Weighted cluster bounds for the extended Hubbard model on a chain with four-rings and six sites per cell at n = 2/3

Spin-½ electrons move on an infinite one-dimensional lattice with sites A, B, C, D, E and F in each cell. Each cell's bonds, with the far end's cell offset in brackets, are of four types:
  α: A–B, D–F
  β: A–E, B–C, C–D, E–F
  γ: C–E
  δ: C–E(1)
Coordination numbers are 2 for A, B, D and F, and 4 for C and E.

  H = Σ_bonds [−t T_ij + V n_i n_j] + Σ_sites U d_i,

with T_ij = Σ_σ (c†_iσ c_jσ + h.c.), n_i = n_i↑ + n_i↓ and d_i = n_i↑ n_i↓. Here t = 1, V = −0.5 and U = 4. There are n = 2/3 electrons per site, or 4 per cell, and e is the ground-state energy per site. How well do clusters of 2 to 8 sites bound e from below?

Bounds are rounded outwards (lower ones down, upper ones up), and levels are rounded down unless marked “about”. Unless stated otherwise, gaps and percentages come from the printed numbers.

Single bonds. Sharing each site's terms equally among its bonds writes H − μ Σ n_i, with μ = −2, as a sum of two-site operators h.
  α, 2 per cell (1 = A, 2 = B): h = −T_12 − 0.5 n_1 n_2 + 2(d_1 + d_2) + (n_1 + n_2). With N = 0 to 4 electrons the lowest levels are 0, 0, 2.75 − 0.25√89 ≥ 0.3915, 3 and 6.
  β, 4 per cell (1 = A, 2 = E): h = −T_12 − 0.5 n_1 n_2 + 2 d_1 + d_2 + n_1 + 0.5 n_2. The levels are 0, 0.75 − 0.25√17 ≥ −0.2808, −0.3235, 1.5 and 4.
  γ, 1 per cell (1 = C, 2 = E): h = −T_12 − 0.5 n_1 n_2 + (d_1 + d_2) + 0.5(n_1 + n_2). The levels are 0, −0.5, 1.25 − 0.25√73 ≥ −0.8861, 0.5 and 2.
  δ, 1 per cell (1 = C, 2 = E): the same h as γ.
A cell has ⟨Σ n_i⟩ = 4, so e ≥ [2 × (0) + 4 × (−0.3235) − 0.8861 − 0.8861 − 2 × 4]/6 ≥ −1.8444.

Upper bounds come from trial states. Uncorrelated sites, filled at random so as to minimize just the on-site terms, have energy −8/27. A Hartree–Fock state in a doubled cell (local spins up to 0.23, hardly any net spin) gives e ≤ −1.0442. Matrix-product states of bond dimension 16, 40 and 100 give e ≤ −1.1385, −1.1565 and −1.1612. A gap is the distance from a lower bound to −1.1612, relative to the energy −8/27 + 1.1612 ≈ 0.8649 gained over the uncorrelated sites.

Anderson's clusters. Averaging a ground state over the lattice's symmetries keeps its energy and gives equivalent terms equal means. The equivalent sites are A ~ B ~ D ~ F and C ~ E. So if a cluster operator h has the same total coefficient, for each type of term, as one cell of H − μ Σ n_i, then 6e − 4μ = ⟨h⟩, which is at least the lowest level λ of h over all sectors of particle number and Sᶻ. Each bound has its own best μ, and a cluster's means refer to a mixture of the lowest states of h with the right density. Several clusters (I, II, …) may share h, and then their λ add. In equal sharing, each of them counts once for every symmetric copy that it has per cell. The table gives the lower bound on e when each total is shared equally, and when the shares are optimized. Sites are named by position, so B1 is site B of cell 1.
row | sites | shape | bonds | largest sector | equal weights | optimized | gap | seconds
(a) | A0 B0 C0; C0 E0 E1 | path; path | 1α 1β; 1γ 1δ | 9 | −1.8307 | −1.6715 | 59% | <0.1
(b) | A0 B0 C0 E0; B0 C0 D0 E1 | 4-ring; star | 1α 2β 1γ; 2β 1δ | 36 | −1.4915 | −1.3590 | 23% | 0.1
(c) | A0 B0 C0 E0; A0 B0 C0 E1 | 4-ring; path | 1α 2β 1γ; 1α 1β 1δ | 36 | −1.5169 | −1.4008 | 28% | 0.2
(d) | A0 B0 C0 E0 E1 | 4-ring, one dangling site | 1α 2β 1γ 1δ | 100 | −1.3877 | −1.3552 | 22% | 0.1
(e) | A0 B0 C0 D0 E0 E1 | 4-ring, two dangling sites | 1α 3β 1γ 1δ | 400 | −1.3906 | −1.2862 | 14% | 0.6
(f) | A0 B0 C0 D0 E0 F0 E1 | two 4-rings, one dangling site | 2α 4β 1γ 1δ | 1225 | −1.2565 | −1.2187 | 6.6% | 1
(g) | A0 B0 C0 D0 E0 F0 A1 E1 | two 4-rings, two dangling sites | 2α 5β 1γ 1δ | 4900 | −1.2793 | −1.2162 | 6.4% | 10
(h) | C0 A1 B1 C1 D1 E1 F1 E2 | two 4-rings, two dangling sites | 2α 4β 1γ 2δ | 4900 | −1.2873 | −1.2026 | 4.8% | 3
With equal weights (e), (g) and (h) each lose to some smaller cluster. Optimized, (f) with 7 sites beats every equal-weight row.

Number the sites as listed, from 1. Row (a) has bonds α 12, β 23 in I and γ 12, δ 13 in II. Its optimized weights, at μ = −0.82, round to
  h on I = −2 T_12 − 4 T_23 + 2.94 d_1 + 13.06 d_2 + 3.72 d_3 − n_1 n_2 − 2 n_2 n_3 − 0.21 n_1 + 3.49 n_2 + 0.79 n_3.
  h on II = −T_12 − T_13 + 2.34 d_1 + 0.97 d_2 + 0.97 d_3 − 0.5 n_1 n_2 − 0.5 n_1 n_3 + 0.55 n_1 + 0.15 n_2 + 0.15 n_3.
With 0, 1, 2, … electrons the lowest levels are about 0.00, −2.70, −4.739, −4.64, −2.82, 3.60, 15.86 on I; 0.00, −1.08, −2.010, −2.011, −1.57, 0.01, 1.98 on II. The proved minima give e ≥ [−4.7388 − 2.0110 − 0.82 × 4]/6 ≥ −1.6717. A separate certificate, not shown, has less rounded coefficients, and its own minima over all particle numbers give −1.6715.

Row (d) has bonds α 12, β 14 23, γ 34, δ 35. Its optimized weights, at μ = −0.8, round to
  h = −2 T_12 − 0.98 T_14 − 3.02 T_23 − T_34 − T_35 + 5.38 d_1 + 10.62 d_2 + 5.58 d_3 + 1.38 d_4 + 1.04 d_5 − n_1 n_2 − 0.16 n_1 n_4 − 1.84 n_2 n_3 − 0.5 n_3 n_4 − 0.5 n_3 n_5 + 0.74 n_1 + 2.46 n_2 + 1.07 n_3 + 0.1 n_4 + 0.43 n_5.
The levels are about 0.00, −2.58, −4.72, −4.932, −4.930, −4.36, −3.20, −1.78, 1.75, 8.30, 17.60. The proved minimum gives e ≥ [−4.9317 − 0.8 × 4]/6 ≥ −1.3553. A separate certificate with less rounded coefficients gives −1.3552.

Row (e) has bonds α 12, β 15 23 34, γ 35, δ 36. Its optimized weights, at μ = −0.63, round to
  h = −2 T_12 − 0.47 T_15 − 2.28 T_23 − 1.25 T_34 − T_35 − T_36 + 5.19 d_1 + 9.18 d_2 + 1.63 d_4 + 6.62 d_3 + 0.67 d_5 + 0.71 d_6 − n_1 n_2 + 0.06 n_1 n_5 − 0.94 n_2 n_3 − 1.12 n_3 n_4 − 0.5 n_3 n_5 − 0.5 n_3 n_6 + 0.54 n_1 + 1.14 n_2 + 0.84 n_4 + 1.08 n_3 − 0.08 n_5 + 0.26 n_6.
The levels are about 0.00, −2.57, −4.57, −4.95, −5.198, −5.195, −5.00, −4.61, −3.96, −2.06, 1.29, 7.34, 15.56. The proved minimum gives e ≥ [−5.1978 − 0.63 × 4]/6 = −1.2863. A separate certificate with less rounded coefficients gives −1.2862.

Row (h) has bonds α 23 57, β 26 34 45 67, γ 46, δ 16 48. In its certificate, at μ = −0.72, h is the sum over rows of the coefficient times the average of the operators.
operators | equal share | mean at equal shares (uncertified) | optimized coefficient, rounded
d_i on C and E, total 8:
  d_1, d_8 | 1/2 | 0.01 | 0.88
  d_4, d_6 | 1/2 | 0.20 | 7.12
n_i on C and E, total 1.44:
  n_1, n_8 | 1/2 | 0.38 | 0.22
  n_4, n_6 | 1/2 | 1.04 | 1.22
The terms that leave no choice add −2(T_23 + T_57)/2 − 4(T_26 + T_34 + T_45 + T_67)/4 − T_46 − (T_16 + T_48)/2 + 16(d_2 + d_3 + d_5 + d_7)/4 − (n_2 n_3 + n_5 n_7)/2 − 2(n_2 n_6 + n_3 n_4 + n_4 n_5 + n_6 n_7)/4 − 0.5 n_4 n_6 − 0.5(n_1 n_6 + n_4 n_8)/2 + 2.88(n_2 + n_3 + n_5 + n_7)/4.
The levels are about 0.00, −1.82, −3.44, −3.79, −4.11, −4.334, −4.337, −4.27, −4.07, −3.46, −2.86, −0.79, 1.19, 4.42, 7.91, 12.19, 16.64. The proved minimum gives e ≥ [−4.3368 − 0.72 × 4]/6 = −1.2028. A separate certificate with less rounded coefficients gives −1.2026. Equal weights let ⟨n_4⟩ exceed ⟨n_1⟩ by 0.66, and the optimum brings both to about 0.78.

Reweighting (h) gains 0.0847, or 67% of its gap at equal weights. By the unrounded bounds of separate runs, reweighting only d_i gives 88% of that gain and only n_i gives 66%.

The gap 0.0414 of (h) splits among the terms of H by the difference of their uncertified means:
term | coefficient per site | mean in the bound | in the best trial state | part of the gap
T_ij on α bonds | −1/3 | 0.8649 | 0.7901 | 0.0249
T_ij on β bonds | −2/3 | 0.8076 | 0.8361 | −0.0190
T_ij on γ bonds | −1/6 | 0.6018 | 0.4826 | 0.0199
T_ij on δ bonds | −1/6 | 0.9971 | 0.8182 | 0.0298
d_i on A, B, D and F | 8/3 | 0.0250 | 0.0208 | −0.0112
d_i on C and E | 4/3 | 0.0766 | 0.0808 | 0.0056
n_i n_j on α bonds | −1/6 | 0.2914 | 0.2758 | 0.0026
n_i n_j on β bonds | −1/3 | 0.4164 | 0.4189 | −0.0008
n_i n_j on γ bonds | −1/12 | 0.5720 | 0.6229 | −0.0042
n_i n_j on δ bonds | −1/12 | 0.5165 | 0.5913 | −0.0062

Result: −1.2026 ≤ e ≤ −1.1612, a gap of 4.8%. The lower bound comes from the separate certificate for row (h). The best mean-field energy found, −1.0442, is too high by 0.1170 to 0.1584.